Quantum Max Cut on a strip of 4 edge-sharing triangles, with weights

On 6 qubits, hᵢⱼ = (1 − SWAPᵢⱼ)/2 projects on a singlet. Bound the top eigenvalue λ of Σ w hᵢⱼ over the 9 edges:
w = 3 on 1–3, 2–3, 4–5, 4–6
w = 2 on 2–4, 3–4, 3–5, 5–6
w = 1 on 1–2

Bounds are rounded outwards (lower ones down, upper ones up). Percentages come from the printed bounds, and the share of λ that the matching achieves is rounded down.

Any state's score bounds λ from below. A maximum cut, {1,2,5,6} | {3,4}, misses 1–2, 3–4, 5–6, and scores 16/2 as a product state. Singlets on the matching 1–3, 2–4, 5–6 leave 1/4 on the other edges, and score 7 + 14/4 = 10.5.

From above, a star of d edges has Σh ≤ (d+1)/2, so the positive parts of 2⟨h⟩ − 1 form a fractional matching. Its dual, yᵢ + yⱼ ≥ w with y = 5/2 on {3}, 2 on {4}, 1 on {5,6} and 1/2 on {1,2}, gives λ ≤ (21 + 7.5)/2 = 14.25.

Squares of Hermitian operators are nonnegative, and expand by h² = h and {hᵢⱼ, hᵢₖ} = (hᵢⱼ + hᵢₖ − hⱼₖ)/2.
  (9 − 6h₁₃ − 4h₂₃ − 2h₃₄ − 3h₃₅)² = 81 − 45h₁₃ − 34h₂₃ − 19h₃₄ − 27h₃₅ − 12h₁₂ − 6(h₁₄ + h₂₅) − 9h₁₅ − 4h₂₄ − 3h₄₅, weight 7
  (10 − 6h₁₃ − 5h₂₃ − 2h₃₄ − 4h₃₅)² = 100 − 51h₁₃ − 45h₂₃ − 21h₃₄ − 38h₃₅ − 15h₁₂ − 6h₁₄ − 12h₁₅ − 5h₂₄ − 10h₂₅ − 4h₄₅, weight 9
  (10 − 6h₂₄ − 2h₃₄ − 4h₄₅ − 5h₄₆)² = 100 − 51h₂₄ − 21h₃₄ − 38h₄₅ − 45h₄₆ − 6h₂₃ − 12h₂₅ − 15h₂₆ − 4h₃₅ − 5h₃₆ − 10h₅₆, weight 8
  (3 − 2(h₁₂ + h₁₃ + h₂₃))² = 9 − 6(h₁₂ + h₁₃ + h₂₃), weight 12
  (3 − 2(h₂₃ + h₂₄ + h₃₄))² = 9 − 6(h₂₃ + h₂₄ + h₃₄), weight 14
  (3 − 2(h₄₅ + h₄₆ + h₅₆))² = 9 − 6(h₄₅ + h₄₆ + h₅₆), weight 81
The weighted sum is ≥ 0, with constant 7×81 + 9×100 + 8×100 + 12×9 + 14×9 + 81×9 = 3230. Dropping non-edges, each coefficient of −h should reach 282w:
  1–2: 7×12 + 9×15 + 12×6 = 291
  1–3: 7×45 + 9×51 + 12×6 = 846
  2–3: 7×34 + 9×45 + 8×6 + 12×6 + 14×6 = 847
  2–4: 7×4 + 9×5 + 8×51 + 14×6 = 565
  3–4: 7×19 + 9×21 + 8×21 + 14×6 = 574
  3–5: 7×27 + 9×38 + 8×4 = 563, short by 1
  4–5: 7×3 + 9×4 + 8×38 + 81×6 = 847
  4–6: 8×45 + 81×6 = 846
  5–6: 8×10 + 81×6 = 566
Since h ≤ 1, λ ≤ (3230 + 1)/282 < 11.4575.

Diagonalization certifies 10.96640 ≤ λ ≤ 10.96641. Measured from the lower end, the stars are 30% off and these squares 4.5%. At level k of a hierarchy, a semidefinite program finds the best sum of squares of degree-k polynomials in Paulis or swaps:
  Pauli level 1 (15 moments): λ ≤ 14.1326, 29% off
  swap level 1 (60 moments): λ ≤ 11.0403, 0.67% off
  Pauli level 2 (60 moments): λ ≤ 10.9880, 0.20% off
  swap level 2 (75 moments, 0.2 s): λ ≤ 10.96641, <0.001% off

Uncertified ⟨h⟩ at swap level 1 (in brackets, the top eigenstate): 0.08 (0.02) on 1–2, 0.76 (0.77) on 1–3, 0.61 (0.64) on 2–3, 0.58 (0.49) on 2–4, 0.21 (0.18) on 3–4, 0.53 (0.52) on 3–5, 0.56 (0.60) on 4–5, 0.72 (0.82) on 4–6, 0.19 (0.04) on 5–6.

Total spin 3 scores 0. For each lower total spin S, the top eigenvalue, and its bound from swap level 1 with ⟨hS²⟩ = S(S+1)⟨h⟩ imposed:
  S = 2, irrep [5,1], dimension 6 − 1 = 5: 6.547; bound 6.547
  S = 1, irrep [4,2], dimension 15 − 6 = 9: 10.966; bound 10.979
  S = 0, irrep [3,3], dimension 20 − 15 = 5: 10.870; bound 10.871
Only S = 1 has a bound reaching λ.

By the printed squares alone, the matching achieves 10.5/11.4575 ≥ 91.6% of λ.